A particle in a wavy disc with the harmonics 2, 4 and 6

A hard wall follows (ρ cos t, ρ sin t), with ρ = 1 + 0.1 cos 2t − 0.1 cos 4t − 0.02 cos 6t. Bound the lowest eigenvalue λ of the continuum −∇² inside.

Bounds, including those on the sums u and v, are rounded outwards (lower ones down, upper ones up). Percentages come from the printed bounds.

The area is 1.0102π, so Faber–Krahn gives λ ≥ 5.724. In polar coordinates, these two sums solve −∇²ψ = k²ψ exactly, for k = 2.42 and 2.54:

u = J₀(2.42r) + 0.36 J₂(2.42r) cos 2θ − 2 J₄(2.42r) cos 4θ + 1.2 J₆(2.42r) cos 6θ
v = J₀(2.54r) + 0.33 J₂(2.54r) cos 2θ − 1.6 J₄(2.54r) cos 4θ + 1.4 J₆(2.54r) cos 6θ

Along the part of the wall that symmetry doesn't repeat, with each term rounded to four decimals and left out if that gives zero:

t | r | u on the wall | v on the wall
0° | 0.980 | 0.0174 + 0.1535 − 0.1235 + 0.0038 = 0.0512 | −0.0430 + 0.1467 − 0.1164 + 0.0058 = −0.0069
7.5° | 0.996 | −0.0027 + 0.1504 − 0.1130 + 0.0029 = 0.0376 | −0.0629 + 0.1435 − 0.1063 + 0.0045 = −0.0212
15° | 1.037 | −0.0526 + 0.1394 − 0.0746 = 0.0122 | −0.1122 + 0.1322 − 0.0700 = −0.0500
22.5° | 1.085 | −0.1086 + 0.1176 − 0.0047 = 0.0043 | −0.1665 + 0.1107 − 0.0071 = −0.0629
30° | 1.120 | −0.1470 + 0.0847 + 0.0962 − 0.0079 = 0.0260 | −0.2031 + 0.0793 + 0.0897 − 0.0120 = −0.0461
37.5° | 1.127 | −0.1540 + 0.0440 + 0.1697 − 0.0058 = 0.0539 | −0.2096 + 0.0411 + 0.1583 − 0.0088 = −0.0190
45° | 1.100 | −0.1255 + 0.1815 = 0.0560 | −0.1826 + 0.1695 = −0.0131
52.5° | 1.047 | −0.0645 − 0.0420 + 0.1334 + 0.0039 = 0.0308 | −0.1238 − 0.0398 + 0.1252 + 0.0059 = −0.0325
60° | 0.980 | 0.0174 − 0.0767 + 0.0618 + 0.0038 = 0.0063 | −0.0430 − 0.0733 + 0.0582 + 0.0058 = −0.0523
67.5° | 0.915 | 0.1022 − 0.1013 + 0.0018 = 0.0027 | 0.0424 − 0.0976 + 0.0028 = −0.0524
75° | 0.863 | 0.1726 − 0.1161 − 0.0397 = 0.0168 | 0.1142 − 0.1125 − 0.0377 = −0.0360
82.5° | 0.831 | 0.2176 − 0.1235 − 0.0600 − 0.0011 = 0.0330 | 0.1606 − 0.1201 − 0.0571 − 0.0016 = −0.0182
90° | 0.820 | 0.2329 − 0.1258 − 0.0661 − 0.0014 = 0.0396 | 0.1764 − 0.1224 − 0.0629 − 0.0021 = −0.0110

A fine grid with a bound on the second derivative proves u ≥ 0.0012 and v ≤ −0.0068 on the whole wall. As v(0) = 1, a nodal domain of v lies inside, so λ ≤ 2.54² = 6.4516. If u were negative somewhere inside, that nodal domain would have the level 2.42², and so by Faber–Krahn an area of at least 0.9874π. For r ≤ 0.2, |Jₘ(x)| ≤ (x/2)ᵐ/m! gives u ≥ J₀(0.484) − 0.011 > 0. The remaining area 0.9702π is too small. So u is positive, and by Barta λ ≥ 2.42² = 5.8564. Linear programs for the coefficients, which must leave a margin for the gaps in the grid, give:

highest order | lower | upper | gap/upper | time
0 | 4.54 | 8.61 | 47% | 0.2 s
2 | 4.77 | 7.30 | 35% | 0.3 s
4 | 5.87 | 6.36 | 7.7% | 0.4 s
8 | 6.03 | 6.18 | 2.4% | 0.5 s
14 | 6.082 | 6.134 | 0.85% | 0.7 s
22 | 6.1033 | 6.1130 | 0.16% | 1.0 s
34 | 6.1063 | 6.1101 | 0.062% | 1.4 s

The best lower bound, 6.1063, beats Faber–Krahn by 6.7%.